Ground state of 25 particles with the Coulomb repulsion 1/r in a 2D Mexican-hat trap

25 identical classical particles move in 2 dimensions, each with the energy U = ρ⁴/4 − ρ² at distance ρ from the centre. Each of the 300 pairs adds v = 1/r, with r the straight-line distance. Enclose the lowest energy E₀ over all configurations.

Bounds, including the cost of any other n, are rounded outwards (lower ones down, upper ones up). Gaps come from the printed bounds.

The tangent in r² at r = 2.64 gives v ≥ 0.56818 − 0.027175r² (rounded outwards). As Σ_pairs r² ≤ 25 Σρ², each particle is left with U − 0.679375ρ² ≥ −2.8204, and E₀ ≥ 99.9. A regular 25-gon at ρ = 1.95 has the distances 0.489, 0.97, 1.436, 1.879, 2.292, 2.67, 3.005, 3.293, 3.529, 3.709, 3.831, 3.892. Unrounded, they give v = 2.046, 1.031, 0.6965, 0.5322, 0.4362, 0.3746, 0.3328, 0.3037, 0.2834, 0.2696, 0.2610, 0.2569, with U = −0.18775, so E₀ ≤ 166.0.

The best of 600 numerical descents (no symmetry), with its particles grouped by ρ, and with distances and energies from the unrounded positions:
particles | ρ | azimuths φ (°) | nearest r | ΣU | Σv within
8 | 1.29 | 20 65 110 155 200 245 290 335 | 0.8 to 0.83 | −7.773 | 17.400
17 | 2.03 to 2.09 | 0 21 43 64 85 106 128 148 170 191 212 233 254 275 297 318 339 | 0.74 to 0.76 | 4.481 | 66.006
Pairs between rows add 74.398. The total, verified and rounded up, gives E₀ ≤ 154.512.

Let K(x, x′) = Σ_m K_m(ρ, ρ′) cos m(φ − φ′). If each K_m is a positive semidefinite form in a few functions of ρ, then Σ_ij K, with i = j included, is a sum of squares. Subtracting it and sharing the one-body terms among the pairs gives E₀ ≥ 300 min [v − 2K(x, x′) + W(x) + W(x′)] with W = [U − K(x, x)]/24. With functions adapted to the trial configuration above, a semidefinite program picks K at sampled positions, and the minimum is then bounded rigorously on small cells, and far out by the growth of U. Its dual, the relaxed optimum, is a pair distribution that no configuration need have. The table gives its (uncertified) particle count and mean ρ in zones cut midway between the rows above. Gaps are relative to 25a|v′(a)| = 33.2, with a = 0.754 the median nearest distance.
functions for m = 0, 1, … | relaxed optimum | lower bound | gap | seconds
3 2 2 1 1 | 0.72 at 0.73, 24.28 at 1.91 | 137.2 | 52% | 7.4
4 3 2 2 2 1 1 1 | 2.8 at 1, 22.2 at 1.93 | 147.89 | 20% | 6.9
6 4 4 3 3 3 2 2 2 1 1 1 | 5.97 at 1.19, 19.03 at 2.01 | 153.15 | 4.1% | 8.6
8 6 6 5 5 5 4 4 3 3 3 2 2 2 1 1 1 | 8.04 at 1.3, 16.96 at 2.06 | 154.413 | 0.30% | 20
10 9 8 8 7 7 6 6 6 5 5 4 4 4 3 3 3 2 2 2 1 1 1 1 | 8.04 at 1.29, 16.96 at 2.06 | 154.443 | 0.21% | 39

A harmonic costs nothing on a thin ring where its own sum vanishes. On the trial's largest row, the unrounded angles give Σ_ij cos m(φ − φ′) = 0.0007, 1×10⁻⁷, 7×10⁻⁹, 0, 0, 3×10⁻⁸, 4×10⁻⁵, 0.08, 0.1, 0.0003, 0, 4×10⁻⁹, 0, 9×10⁻⁸ for m = 1 to 14. Most of the best kernel's gap of 0.069 is lost in passing from sampled positions to whole cells.

The number n of particles with ρ < 1.6875 is 8 in the trial and 8.04 in the best kernel's relaxed optimum. Once n is fixed, pairs with two, one or no particles there can have separate minima. For n = 8 a new kernel gives 28 × 0.5121995 + 136 × 0.5150305 + 136 × 0.5152237 ≥ 154.456. One more kernel is made for n = 0 to 7 together and one for n = 9 to 25 together (174 s in all), and each n takes the best bound from any kernel, the earlier ones included:
n | E, at least
0 to 5 | 154.954
6 | 154.768
7 | 154.580
8 | 154.456
9 | 154.549
10 | 154.711
11 to 25 | 154.874
Every ground state thus has n = 8, and any other n costs at least 0.037 more. In all, 154.456 ≤ E₀ ≤ 154.512, a gap of 0.17% against the tangent's 164%.